Conditions for an energy difference from 2-RDM bounds: 8 electrons in 6 orbitals of methanesulfenic acid with its S–O bond stretched to 2.25 Å

Methanesulfenic acid (CH₄OS, SMILES CSO), with its S–O bond stretched from 1.66 to 2.25 Å. Bond lengths in Å: C–S 1.82. We keep 8 electrons in 6 atom-centred combinations of RHF/cc-pVDZ orbitals, and freeze the other 26. They are 1 = s(S), 2 = sp(C→S), 3 = sp(S→C), 4 = p(S), 5 = p(S→O), 6 = p(O→S).

H = Σ h_pq E_pq + ½ Σ (pq|rs)(E_pq E_rs − δ_qr E_ps), where E_pq = a_p†a_q + b_p†b_q, and a and b annihilate up and down electrons. Our bounds are for this finite model, defined by these rounded integrals, with h_pq = h_qp, (pq|rs) = (qp|rs) = (rs|pq) and all others zero. Repulsion integrals under 3 were replaced by their mean field. All energies are in millihartree.
h11 = −3507, h22 = −2591, h33 = −3332, h44 = −3095, h55 = −3160, h66 = −2392, h12 = −107, h13 = −245, h15 = −139, h16 = −41, h23 = −394, h24 = 1, h25 = −7, h26 = −2, h35 = −52, h36 = −13, h45 = −1, h46 = −2, h56 = −125
(11|11) = 571, (11|22) = 276, (11|33) = 463, (11|44) = 472, (11|55) = 469, (11|66) = 237, (22|22) = 740, (22|33) = 413, (22|44) = 305, (22|55) = 303, (22|66) = 191, (33|33) = 595, (33|44) = 460, (33|55) = 462, (33|66) = 243, (44|44) = 478, (44|55) = 430, (44|66) = 238, (55|55) = 503, (55|66) = 300, (66|66) = 799
(12|12) = 5, (13|13) = 59, (14|14) = 95, (15|15) = 86, (23|23) = 17, (24|24) = 3, (34|34) = 42, (35|35) = 40, (45|45) = 28, (56|56) = 8
(11|12) = 17, (11|13) = −28, (11|15) = −13, (11|16) = 4, (11|23) = −4, (11|25) = 4, (11|35) = −17, (11|56) = −5, (22|12) = −35, (22|13) = 54, (22|15) = −8, (22|23) = 22, (22|25) = −6, (22|35) = 4, (33|13) = 62, (33|15) = 3, (33|23) = 36, (33|35) = 9, (33|36) = −3, (44|12) = 4, (44|13) = 24, (44|15) = 8, (44|23) = 10, (55|12) = 5, (55|13) = 18, (55|15) = 38, (55|16) = 4, (55|23) = 7, (55|35) = 13, (55|56) = 8, (66|12) = 3, (66|15) = 52, (66|16) = −15, (66|25) = 3, (66|35) = 17, (66|56) = −8
(12|13) = −12, (12|15) = 3, (12|35) = −3, (13|15) = −13, (13|23) = 16, (13|25) = −3, (13|35) = 3, (14|24) = 3, (14|34) = 30, (14|45) = 10, (15|16) = −6, (15|23) = −4, (15|35) = 23, (15|56) = 12, (24|34) = 3, (34|45) = 4, (35|56) = 5

Let Δ be the energy of the lowest doublet with 9 electrons less that of the lowest singlet with 8, which is the energy of attaching an electron within these orbitals. The difference of two lower bounds only estimates Δ. A rigorous window takes each lower bound against the other state's upper bound, so its width is the sum of the two gaps. Which conditions narrow it? The variational 2-RDM (two-electron reduced density matrix) lower bound, or bootstrap, is a semidefinite program. Its unknowns are the one- and two-body moments (expectation values), and it minimizes ⟨H⟩ under conditions that the true state meets. The moments that it finds, the minimizer, need not be those of any state. They can be taken real, and averaged over spin rotations. For an open shell, averaging over rotations makes the program smaller but the bound weaker. We start with the sum rules ⟨N⟩ = 8, ⟨E_pq N⟩ = 8⟨E_pq⟩ and ⟨S²⟩ = 0 for the singlet, or ⟨N⟩ = 9, ⟨E_pq N⟩ = 9⟨E_pq⟩ and ⟨S²⟩ = ¾ for the doublet, and with ⟨O†O⟩ ≥ 0 for every O that removes two electrons (the P condition), adds two (Q) or moves one (G). At each step we try further conditions, going on to larger ones, up to a limit, if none gains much. We shortlist them by their results, and from that list keep for both states the cheapest that narrows the window at least half as much as the best. Where a cost differs between the states we give the larger.

For orbital 1, say, α1 = a1†a1, β1 = b1†b1, α1′ = 1 − α1, n1 = E11, m1 = 2 − n1, q1 = n1 − 1, S1 is its spin, and z1 and s1 project on zero and single occupation. Numbers are computed in floating point unless they are called proved. Proved bounds are rounded outwards. Unproved energies and gains can be off by 1 in their last digit, as we round them so that they add up. Working uses the printed numbers, an expectation value given without working uses the unrounded moments, and a 0 may be a small number rounded.

The upper bounds come from trial states. Their main configurations are given as the number of electrons in each orbital, with their weights rounded down.
With 8 electrons, the lowest singlet eigenvector is at −15203.759, with 211211 43.3%, 202211 15.0%, 220211 14.0%, 211202 12.7%, 202202 5.2%, 220202 3.5%.
With 9 electrons, the lowest doublet eigenvector is at −15110.110, with 211221 31.0%, 211212 27.3%, 220221 14.2%, 220212 10.5%, 202212 7.9%, 202221 7.5%.
They put Δ at 93.649.

Step 1. P, Q and G leave gaps of 2.018 and 0.866. So the difference of the two lower bounds has an error of +1.152, and the window on Δ has width 2.884.

We look at the singlet. We show a few of the moments, rounded, in units of 10⁻⁵. We mostly pick ones that differ a lot from the trial state's, or that a test below depends on.
moment | meaning | trial state | minimizer
z4 | p(S) empty | 59 | 137
S2·S6 | spin correlation of sp(C→S) and p(O→S) | 1227 | 2653
S3·S5 | spin correlation of sp(S→C) and p(S→O) | 1375 | 2880
S3·S6 | spin correlation of sp(S→C) and p(O→S) | −1572 | −3103
S4·S6 | spin correlation of p(S) and p(O→S) | 0 | −41
E34² | a pair from p(S) to sp(S→C) | −1250 | −2275
E51² | a pair from s(S) to p(S→O) | −3821 | −4428
Against the trial state, the minimizer changes the terms of H that move no electrons by −2.14. Among the others, it saves most on moving a pair from s(S) to p(S→O) (−0.52), then a pair from p(S) to sp(S→C) (−0.43), then a pair from s(S) to sp(S→C) (−0.32).

To find the numbered tests, we scan thousands of simple inequalities at the minimizer, and pick a few that it breaks, favouring short ones with a large estimated gain.

(1) An odd number of electrons in p(O→S) leaves a net spin. With Y = q6 and T = 2 S4 + S6, Y + 2Tz is odd, so its square is at least 1, and averaging over rotations gives 3Y² + 4T² ≥ 3.
⟨Y²⟩ = ⟨1 − s6⟩ = 100000 − 73494 = 26506
⟨T²⟩ = ⟨3 s4 + ¾ s6 + 4 S4·S6⟩ = 3(15) + ¾(73494) + 4(−41) = 55001.5
⟨3Y² + 4T² − 3⟩ = 3(26506) + 4(55001.5) − 300000 = −476, which is impossible. The trial state gives 15.8.

(2) The spin of p(S) can't pair fully with p(S→O) and p(O→S) at once. They have spin j ≤ 1, and its product with a spin ½ is at least −(j + 1)/2. So S4·(S5 + S6) ≥ −s4.
⟨s4 + S4·S5 + S4·S6⟩ = 15 + (−3) + (−41) = −29, which is impossible. The trial state gives 0.7.

We look at the doublet. The unit is now 10⁻⁴.
moment | meaning | trial state | minimizer
S2·S6 | spin correlation of sp(C→S) and p(O→S) | −31 | −132
S3·S5 | spin correlation of sp(S→C) and p(S→O) | 83 | 185
S3·S6 | spin correlation of sp(S→C) and p(O→S) | 25 | 125
E34² | a pair from p(S) to sp(S→C) | −175 | −208
E53² | a pair from sp(S→C) to p(S→O) | −68 | −111
Against the trial state, the minimizer changes the terms of H that move no electrons by −1.18. Among the others, it saves most on moving a pair from sp(S→C) to p(S→O) (−0.17), then a pair from p(S) to sp(S→C) (−0.14), then a pair from s(S) to sp(S→C) (−0.13).

Erdahl's T1 condition is ⟨O†O + OO†⟩ ≥ 0 for any sum O of products of three annihilators. The three-body terms cancel. T2 is like T1, but for products of a creator followed by two annihilators. Three sets in braces give the orbitals for each of O's three factors. Doublet or quartet limits O to that spin.
A condition's cost is its number of Lagrange multipliers: one for an equation or inequality, and r(r + 1)/2 for each spin block with r rows, which makes 2034 for P, Q and G. Its gain is the rise in the bound when we add it and solve again.
To search for good orbitals for a type of condition, we estimate the gains of many choices for one state, solve with up to three of the most promising, and list the best for that state. Other candidates may just take the orbitals of a numbered test. In all we solve with 14 conditions, and list 7.
condition | cost | singlet's gain | doublet's gain | error | width
(2) alone | 1 | 0.023 | 0.000 | +1.129 | 2.861
(1) alone | 1 | 0.021 | 0.000 | +1.131 | 2.863
doublet T1 on {2,3}{2,3}{5,6} | 36 | 0.203 | 0.000 | +0.949 | 2.681
T2 on {2,3}†{6}{2,3} | 46 | 0.082 | 0.000 | +1.070 | 2.802
(2) for every choice of orbitals | 60 | 0.023 | 0.000 | +1.129 | 2.861
quartet T2 on {1,2,3}†{2,3}{3,5,6} | 120 | 0.568 | 0.009 | +0.593 | 2.307
T1 on {5,6}{2,3,6}{2,3,6} | 130 | 0.246 | 0.042 | +0.948 | 2.596
We keep quartet T2 on {1,2,3}†{2,3}{3,5,6}, and the gaps become 1.450 and 0.857.

Step 2. The singlet has the larger gap.
moment | meaning | trial state | minimizer
S2·S5 | spin correlation of sp(C→S) and p(S→O) | −149 | −198
S2·S6 | spin correlation of sp(C→S) and p(O→S) | 123 | 166
S3·S5 | spin correlation of sp(S→C) and p(S→O) | 138 | 184
E31 | an electron from s(S) to sp(S→C) | 133 | 149
E51² | a pair from s(S) to p(S→O) | −382 | −426

The negative eigenvalues of the whole T1 matrix, over spin orbitals, add up to −176 in those units, with most weight on products of the orbitals 366 (9%), 255 (9%), 566 (9%) and 223 (9%). Those of T2 add up to −1590, led by 5†36 (5%), 6†25 (5%), 5†56 (4%) and 6†56 (3%).

T2′ extends T2 by letting each of its two squares add its own single annihilators, on any of the same orbitals, to O. Braces limit O to some orbitals. We can ask that a few orbitals have a positive reduced density matrix, with only the electron numbers and spins that the other orbitals can complete. Its higher moments are new unknowns, shared with any other condition on those orbitals.
We solve with 13 conditions, and list 6.
condition | cost | singlet's gain | doublet's gain | error | width
density matrix of {4,6} | 15 | 0.002 | 0.001 | +0.592 | 2.304
quartet T2 on {3,5}†{1,3,5}{2,3,5} | 78 | 0.005 | 0.057 | +0.645 | 2.245
doublet T1 on {2,3,6}{2,3,6}{3,5,6} | 153 | 0.013 | 0.036 | +0.616 | 2.258
T1 on {1,2,3,4} | 220 | 0.121 | 0.029 | +0.501 | 2.157
density matrices of {1,2,3}, {2,3,5} and {2,3,6} | 273 | 0.418 | 0.594 | +0.769 | 1.295
T2′ on {1,2,3,6}†{3}{2,6} | 336 | 0.036 | 0.004 | +0.561 | 2.267
We keep the density matrices of {1,2,3}, {2,3,5} and {2,3,6}, and the gaps become 1.032 and 0.263. The window is narrower, but the two errors cancel less well than before.

Step 3. The singlet has the larger gap.
moment | meaning | trial state | minimizer
z4 | p(S) empty | 6 | 10
S2·S5 | spin correlation of sp(C→S) and p(S→O) | −149 | −172
S3·S6 | spin correlation of sp(S→C) and p(O→S) | −157 | −180
S4·S6 | spin correlation of p(S) and p(O→S) | 0 | −3
E21 | an electron from s(S) to sp(C→S) | −66 | −49

(3) This tests the amplitude for moving an electron from sp(S→C) to p(O→S) with the T2 operators u = b4†a4a6 and v = b4†a3a4, writing (u,v) for ⟨u†v + vu†⟩.
(u,u) = ⟨α4β4′α6 + α4′β4α6′⟩ = ⟨½ m4 − z4 + ⅔ S4·S6⟩ = ½(23) − 10 + ⅔(−3) = −0.5, which is already impossible
(v,v) = ⟨α3α4β4′ + α3′α4′β4⟩ = ⟨½ m4 − z4 + ⅔ S3·S4⟩ = ½(23) − 10 + ⅔(0) = 1.5
(u,v) = ⟨a6†a3α4′ − a6†a3β4′⟩ = ⟨−⅙ E63m4 + ⅓ E64E43⟩ = −⅙(2) + ⅓(6) ≈ 1.7
For O = 2u − v, (O,O) = 4(−0.5) + 1.5 − 4(1.7) = −7.3, which is impossible. The trial state gives 0.3.

We solve with 18 conditions, and list 9.
condition | cost | singlet's gain | doublet's gain | error | width
(3) alone | 1 | 0.005 | 0.000 | +0.764 | 1.290
T2 on {4}†{4}{3,6} | 13 | 0.006 | 0.000 | +0.763 | 1.289
quartet T2 on {5,6}†{2,5,6}{3,5,6} | 78 | 0.005 | 0.000 | +0.764 | 1.290
density matrix of {3,4,6} | 91 | 0.034 | 0.005 | +0.740 | 1.256
density matrices of {2,4,6}, {3,4,6} and {4,5,6} | 273 | 0.037 | 0.008 | +0.740 | 1.250
doublet T1 on {5,6}{1,2,6}{1,3,5,6} | 378 | 0.045 | 0.000 | +0.724 | 1.250
density matrix of {1,3,5,6} | 507 | 0.535 | 0.133 | +0.367 | 0.627
T2 on {3,5,6}†{2,6}{1,3,5} | 837 | 0.058 | 0.000 | +0.711 | 1.237
T1 on {1,2,3,5,6} | 875 | 0.203 | 0.001 | +0.567 | 1.091
We keep the density matrix of {1,3,5,6}, and the gaps become 0.497 and 0.130.

Step 4. The singlet has the larger gap. The unit is now 10⁻⁵.
moment | meaning | trial state | minimizer
m4 | holes in p(S) | 119 | 258
z4 | p(S) empty | 59 | 103
S2·S4 | spin correlation of sp(C→S) and p(S) | 0 | 29
S4·S6 | spin correlation of p(S) and p(O→S) | 0 | −82
E21 | an electron from s(S) to sp(C→S) | −664 | −474

(4) W = 2 S4·S6 + S4·S5 vanishes unless p(S) has an unpaired electron. If only orbital 6 has one too, W ≥ −3/2, and if only 5 has, W ≥ −¾. If both have, W is ¾ in the quartet and −¾ ± ½√3 in the doublets. So, rounding down, W ≥ −(13/8) s4.
⟨(13/8) s4 + 2 S4·S6 + S4·S5⟩ = (13/8)(53) + 2(−82) + (−17) ≈ −95, which is impossible. The trial state gives 1.5.

(5) The spin of sp(C→S) can couple to p(S) only while that holds one electron, and S2·S4 is −¾ in a singlet and ¼ in a triplet. So S2·S4 ≤ ¼ s4.
⟨¼ s4 − S2·S4⟩ = ¼(53) − 29 = −15.75, which is impossible. The trial state gives 0.5.

We solve with 12 conditions, and list 7.
condition | cost | singlet's gain | doublet's gain | error | width
(4) alone | 1 | 0.064 | 0.000 | +0.303 | 0.563
(5) alone | 1 | 0.005 | 0.000 | +0.362 | 0.622
density matrix of {4,5,6} | 91 | 0.087 | 0.002 | +0.282 | 0.538
density matrix of {1,2,3,5} | 507 | 0.321 | 0.070 | +0.116 | 0.236
T2 on {1,2,3,5}†{6}{1,2,3,5} | 664 | 0.094 | 0.000 | +0.273 | 0.533
quartet T2 on {1,2,3,5}†{1,3,5,6}{2,3,5,6} | 820 | 0.270 | 0.018 | +0.115 | 0.339
doublet T1 on {1,2,3,5,6} | 820 | 0.082 | 0.000 | +0.285 | 0.545
We keep the density matrix of {1,2,3,5}, and the gaps become 0.176 and 0.060.

For comparison, P, Q and G would leave 0.876 and 0.598 with all of T1 at a cost of 2695, or 0.011 and 0.001 with all of T2′ at a cost of 30201.

For the member of the multiplet with Sz = S, which S₊ annihilates, instead of the average over rotations, P, Q and G alone would cost 5772 and leave an energy gap of 0.039 for the doublet.

For the conditions that we kept, the Lagrange multipliers write H as a constant plus terms with nonnegative expectation values (a sum-of-squares certificate, too long to print). Rounding them and the trial states, checking in exact arithmetic and rounding the result outwards proves −15203.936 ≤ E(singlet) ≤ −15203.759 and −15110.171 ≤ E(doublet) ≤ −15110.110.
So 93.588 ≤ Δ ≤ 93.826.